Lowest level of a polyomino of 17 squares with repulsive and attractive walls

· A · · · ·
· B C · · ·
D E F G H I
· J K L M ·
· N O P Q ·

In the union of these 17 unit squares, a particle has the energy ∫|∇ψ|² + ∮αψ², so that ∂ψ/∂n + αψ = 0 on the boundary. Here α = −1.5 along the bottom of NOPQ and the right of MQ; and α = 1 on every other wall. Bound the lowest eigenvalue λ, in the continuum, and decide its sign. Also bound s = ∫ψ² over the walls with α = −1.5, for the normalized ground state.

Bounds are rounded outwards (lower ones down, upper ones up). Gaps and the bounds on s come from the printed numbers.

A constant ψ gives λ ≤ (1×16 − 1.5×6)/17 = 7/17. Along a straight run of squares, the energy per unit probability is at least the lowest level of an interval with the same length and end coefficients.

direction | runs | length | α at the ends | level ≥
along x | A | 1 | 1, 1 | 1.7070
along x | BC | 2 | 1, 1 | 0.7401
along x | DEFGHI | 6 | 1, 1 | 0.1579
along x | JKLM, NOPQ | 4 | −1.5, 1 | −2.2501
along y | ABEJN | 5 | −1.5, 1 | −2.2501
along y | CFKO | 4 | −1.5, 1 | −2.2501
along y | D, I | 1 | 1, 1 | 1.7070
along y | GLP, HMQ | 3 | −1.5, 1 | −2.2503

No square's two runs are cheaper than L's, so slicing gives λ ≥ −4.5004.

From above, try a piecewise bilinear ψ with these corner values:

 ·  0  0  ·  ·  ·  ·
 ·  0  0  0  ·  ·  ·
 0  0  0  0  0  0  0
 0  0  0  0  0  0  0
 ·  0  0  0  1  4  ·
 ·  0  0  1  4 19  ·

Summed over A to Q, ∫|∇ψ|² = (0 + 0 + 0 + 0 + 0 + 0 + 0 + 0 + 0 + 0 + 0 + 4 + 60 + 0 + 4 + 52 + 1116)/6 = 206 and ∫ψ² = (0 + 0 + 0 + 0 + 0 + 0 + 0 + 0 + 0 + 0 + 0 + 4 + 84 + 0 + 4 + 106 + 2286)/36 = 69. The integral of ψ² is 944/3 where α = −1.5 and 0 where α = 1. So λ ≤ −266/69 ≤ −3.855.

Hersch's method gives each shared edge its own number p, and adds p∫ψ² over that edge to the energy on one side and −p∫ψ² on the other, which changes nothing in total. Each square then separates into intervals with these Robin coefficients at their ends (α at walls), and λ is at least the lowest square's level. The table gives each interval's two coefficients and its ground state, with rounded constants and coordinates measured within the square, and adds up the exact levels, each rounded down.

square | x ends: ground state | y ends: ground state | level ≥
A | (1, 1): cos(1.31x − 0.65) | (−2.475, 1): cosh(2.49(1−y) + 0.43) | 1.7070 − 6.1981 = −4.4911
B | (1, −1.733): cosh(1.76x + 0.64) | (−1.261, 2.475): sinh(1.18(1−y) + 0.52) | −3.1027 − 1.3905 = −4.4932
C | (1.733, 1): cos(1.47x − 0.87) | (−2.564, 1): cosh(2.58(1−y) + 0.41) | 2.1514 − 6.6414 = −4.4900
D | (1, −2.475): cosh(2.49x + 0.43) | (1, 1): cos(1.31y − 0.65) | −6.1981 + 1.7070 = −4.4911
E | (2.475, −1.433): sinh(1.38x + 0.63) | (−1.591, 1.261): cosh(1.61(1−y) + 1.1) | −1.9123 − 2.5809 = −4.4932
F | (1.433, −1.545): cosh(1.55x + 1.6) | (−1.491, 2.564): sinh(1.45(1−y) + 0.64) | −2.4041 − 2.0896 = −4.4937
G | (1.545, −1.644): cosh(1.65x + 1.7) | (−1.307, 1): cosh(1.33(1−y) + 0.97) | −2.7157 − 1.7775 = −4.4932
H | (1.644, 2.475): cos(1.72x − 0.76) | (−2.721, 1): cosh(2.73(1−y) + 0.38) | 2.9722 − 7.4624 = −4.4902
I | (−2.475, 1): cosh(2.49(1−x) + 0.43) | (1, 1): cos(1.31y − 0.65) | −6.1981 + 1.7070 = −4.4911
J | (1, −1.473): cosh(1.50x + 0.80) | (−1.5, 1.591): sinh(1.50(1−y) + 1.7) | −2.2579 − 2.2361 = −4.4940
K | (1.473, −1.503): cosh(1.50x + 2.3) | (−1.493, 1.491): cosh(1.49(1−y) + 3.6) | −2.2638 − 2.2294 = −4.4932
L | (1.503, −1.45): sinh(1.45x + 2.0) | (−1.537, 1.307): cosh(1.55(1−y) + 1.2) | −2.0937 − 2.3988 = −4.4925
M | (1.45, −1.5): cosh(1.50x + 2.0) | (−1.539, 2.721): sinh(1.49(1−y) + 0.62) | −2.2580 − 2.2338 = −4.4918
N | (1, −1.468): cosh(1.50x + 0.81) | (−1.5, 1.5): exp(−1.5y) | −2.2427 − 2.2500 = −4.4927
O | (1.468, −1.496): cosh(1.50x + 2.3) | (−1.5, 1.493): cosh(1.50(1−y) + 3.0) | −2.2425 − 2.2512 = −4.4937
P | (1.496, −1.499): cosh(1.50x + 3.4) | (−1.5, 1.537): sinh(1.50(1−y) + 2.2) | −2.2475 − 2.2443 = −4.4918
Q | (1.499, −1.5): cosh(1.50x + 4.0) | (−1.5, 1.539): sinh(1.50(1−y) + 2.2) | −2.2502 − 2.2440 = −4.4942

Hence λ ≥ −4.4942, set by Q. Subdividing tightens this. Each row below uses the optimal p on its grid for the lower bound, and Rayleigh–Ritz with piecewise biquadratic functions for the upper one. The best trial state's kinetic energy is 4.54. Graded parts grow as 1:3:5:… from both ends.

parts per side | numbers p | functions | lower | upper | gap/kinetic energy | time
1 | 23 | 91 | −4.4939 | −4.4644 | 0.65% | 10 ms
2 equal | 114 | 317 | −4.4929 | −4.4891 | 0.084% | 20 ms
4 graded | 500 | 1177 | −4.49191 | −4.49101 | 0.020% | 70 ms
8 graded | 2088 | 4529 | −4.49162 | −4.49145 | 0.0037% | 0.2 s
16 graded | 8528 | 17761 | −4.491534 | −4.491497 | 0.00081% | 1.2 s

The attraction pulls λ below zero, which the bilinear trial state is the first to prove.

If α = −1.5 is changed to β, the old ground state shows that the new level is at most −4.491497 + (β + 1.5)s.

β | lower | upper | hence
−2.25 | −10.125 | −10.124 | s ≤ 7.52
−1.65 | −5.4395 | −5.4393 | s ≤ 6.33
−1.35 | −3.6325 | −3.6323 | s ≥ 5.72
−0.75 | −1.0753 | −1.0750 | s ≥ 4.55

The best biquadratic trial state has s = 6.02, with 50.3% along the bottom of NOPQ and 49.7% along the right of MQ.